Slowest relaxation of exchange of single quanta between equally spaced levels

N particles react by
A + C ⇌ 2B, k = 6 forward, 3 back
A + D ⇌ B + C, k = 4 forward, 3 back
A + E ⇌ B + D, k = 18 forward, 3 back
B + D ⇌ 2C, k = 4 forward, 6 back
B + E ⇌ C + D, k = 3 forward, 1 back
C + E ⇌ 2D, k = 18 forward, 4 back
at rates k·nn′/N, or k·n(n − 1)/N for like reactants. Bound the master equation's least nonzero decay rate Δ, over all compositions, as N → ∞.

All bounds are rounded outwards (lower ones down, upper ones up). The percentage width comes from the printed bounds.

Write dp/dt = −Hp/N. Detailed balance holds at A:B:C:D:E = 1:2:2:3:1, so H is similar to a sum of positive terms hᵢⱼ, one for each pair of particles. It conserves n(B) + 2n(C) + 3n(D) + 4n(E). Two particles: H = [[6,−6], [−6,6]] on AC,BB; H = [[4,−3], [−4,3]] on AD,BC; H = [[18,−3,0], [−18,7,−12], [0,−4,12]] on AE,BD,CC; H = [[3,−1], [−3,1]] on BE,CD; H = [[18,−8], [−18,8]] on CE,DD; and H = 0 on any other pair. So a pair term has norm 26.

Upper bounds. The fractions obey a′ = −6ac − 4ad − 18ae + 3b² + 3bc + 3bd, b′ = 12ac + 4ad + 18ae − 6b² − 3bc − 7bd − 3be + 6c² + cd, c′ = −6ac + 4ad + 3b² − 3bc + 8bd + 3be − 12c² − cd − 18ce + 4d², d′ = −4ad + 18ae + 3bc − 7bd + 3be + 6c² − cd + 36ce − 8d², e′ = −18ae + 3bd − 3be + cd − 18ce + 4d². Near an equilibrium, linear observables are eigenfunctions up to an error of order 1/√N, so each nonzero eigenvalue x of the linearized dynamics is at least Δ. Among the species present, its matrix is minus the Jacobian. For absent species it is instead minus the rate matrix of one such particle in that background, which counts as lost when a reaction leaves two of them. A search for equilibria with low x gave these examples. By composition A:B:C:D:E,
1:0:0:0:0 has [[0,0,0,0,0], [0,0,0,0,0], [0,0,6,0,0], [0,0,0,4,0], [0,0,0,0,18]], x²(x − 4)(x − 6)(x − 18) = 0, so Δ ≤ 4.
0:0:0:0:1 has [[18,0,0,0,0], [0,3,0,0,0], [0,0,18,0,0], [0,0,0,0,0], [0,0,0,0,0]], x²(x − 3)(x − 18)² = 0, so Δ ≤ 3.
1:12:72:648:1296 has [[26352,−2232,−30,−32,18], [−26784,8784,−1488,8,18], [−2160,−8928,25746,−5212,1260], [−20736,432,−46908,10528,−2646], [23328,1944,22680,−5292,1350]]/2029, so Δ ≤ 3.214.
1:2:2:3:1 has [[42,−27,0,−2,18], [−54,54,−33,8,−12], [0,−33,81,−42,30], [−6,12,−63,68,−96], [18,−6,15,−32,60]]/9, x²(81x³ − 2745x² + 27561x − 85376) = 0, so Δ ≤ 6.483.
1:4:8:24:16 has [[432,−120,−6,−8,18], [−480,288,−120,16,−6], [−48,−240,522,−220,132], [−192,96,−660,424,−318], [288,−24,264,−212,174]]/53, so Δ ≤ 4.507.

Lower bounds. H² sums products of pair terms that coincide (≥ 0), share one particle (T) or are disjoint (R ≥ 0). If T + tR ≥ κH for n particles and some fixed t, averaging over the n-subsets of N particles gives T + tR(n − 3)/(N − 3) ≥ κH(N − 2)/(n − 2). For large N the left side is at most H², so Δ ≥ κ/(n − 2). For n = 3, κ is the least generalized eigenvalue away from the zero mode. On the worst classes of connected states on which H acts:
AAC,ABB: H = [[12,−6], [−12,6]], T = [[72,−36], [−72,36]], κ = 6
AAD,ABC,BBB: H = [[8,−3,0], [−8,9,−18], [0,−6,18]], T = [[32,−30,54], [−80,120,−270], [48,−90,216]], κ² − 16κ + 30 = 0, κ = 8 − √34
AAE,ABD,ACC,BBC: H = [[36,−3,0,0], [−36,11,−12,−6], [0,−4,24,−6], [0,−4,−12,12]], T = [[648,−66,0,18], [−792,122,−120,−24], [0,−40,360,−120], [144,−16,−240,126]], 3κ³ − 116κ² + 1322κ − 3780 = 0, κ = 4.304
ABE,ACD,BBD,BCC: H = [[21,−1,−6,0], [−3,11,−6,−6], [−18,−6,20,−12], [0,−4,−8,18]], T = [[162,8,−90,42], [24,80,−48,−60], [−270,−48,266,−192], [84,−40,−128,210]], 100κ³ − 2725κ² + 22277κ − 53600 = 0, κ = 4.357
ACE,ADD,BBE,BCD,CCC: H = [[42,−8,−6,−3,0], [−18,16,0,−3,0], [−6,0,12,−1,0], [−18,−8,−6,11,−36], [0,0,0,−4,36]], T = [[1080,−232,−234,−54,0], [−522,160,126,−6,108], [−234,56,90,−1,36], [−324,−16,−6,173,−1008], [0,32,24,−112,864]], 20κ⁴ − 1163κ³ + 20437κ² − 102829κ + 147288 = 0, κ = 2.527
ADE,BCE,BDD,CCD: H = [[22,−3,−6,0], [−4,24,−8,−2], [−18,−18,22,−12], [0,−3,−8,14]], T = [[198,−9,−90,42], [−12,237,−120,28], [−270,−270,322,−168], [84,42,−112,98]], 197κ³ − 5350κ² + 42686κ − 96579 = 0, κ = 3.879
AEE,BDE,CCE,CDD: H = [[36,−3,0,0], [−36,10,−12,−2], [0,−4,48,−8], [0,−3,−36,10]], T = [[648,−63,0,6], [−756,99,−396,64], [0,−132,1512,−248], [108,96,−1116,178]], 4κ³ − 193κ² + 2001κ + 3429 = 0, κ = −1.492
BEE,CDE,DDD: H = [[6,−1,0], [−6,19,−24], [0,−18,24]], T = [[18,−21,24], [−126,327,−408], [108,−306,384]], κ² − 19κ + 30 = 0, κ = (19 − √241)/2
That proves nothing.
For n = 4, t = 1, κ is the least generalized eigenvalue away from the zero mode. On the worst classes of connected states on which H acts:
ADEE,BCEE,BDDE,CCDE,CDDD: H = [[40,−3,−6,0,0], [−4,45,−8,−2,0], [−36,−36,25,−12,−3], [0,−6,−8,50,−24], [0,0,−3,−36,27]], T + R = [[1044,−18,−216,42,18], [−24,1356,−312,−86,72], [−1296,−1404,712,−492,144], [168,−258,−328,2336,−1200], [108,324,144,−1800,966]], κ = 2.820
AEEE,BDEE,CCEE,CDDE,DDDD: H = [[54,−3,0,0,0], [−54,13,−12,−2,0], [0,−4,84,−8,0], [0,−6,−72,28,−48], [0,0,0,−18,48]], T + R = [[1944,−126,0,6,0], [−2268,216,−792,22,96], [0,−264,5616,−680,384], [324,66,−6120,1552,−2400], [0,108,1296,−900,1920]], (κ − 36)(11κ³ − 1216κ² + 31646κ − 53328) = 0, κ = 1.809
BEEE,CDEE,DDDE: H = [[9,−1,0], [−9,37,−24], [0,−36,24]], T + R = [[54,−42,24], [−378,1302,−840], [324,−1260,816]], κ² − 40κ + 168 = 0, κ = 20 − 2√58
So Δ ≥ 0.904.

Lower bounds on Δ as n grows. Knabe's version uses only the n-particle gap ε and the pair term's norm, and the other columns are κ/(n − 2):
n | largest matrix | gap ε of H ≥ | Knabe (ε − 26)/(n − 2) | t = 0 | t = 1 | t = 100 | seconds
3 | 5 | 6.493 | none | fails (≈ −1.5) | fails (≈ −1.5) | fails (≈ −1.5) | 0.04
4 | 8 | 9.29 | none | 0.707 | 0.904 | 1.21 | 0.1
5 | 12 | 12.17 | none | 1.57 | 1.71 | 1.86 | 0.1
7 | 24 | 18.06 | none | 2.11 | 2.26 | 2.41 | 0.2
10 | 55 | 26.97 | 0.121 | 2.49 | 2.59 | 2.70 | 0.4
15 | 150 | 41.91 | 1.22 | 2.72 | 2.78 | 2.85 | 2

So 2.85 ≤ Δ ≤ 3, a width of 5.0% of the upper bound. A worst state (uncertified) at n = 15, t = 100 has mean composition <1:6:1:19:74%, against 0:0:0:0:100% for the best equilibrium above.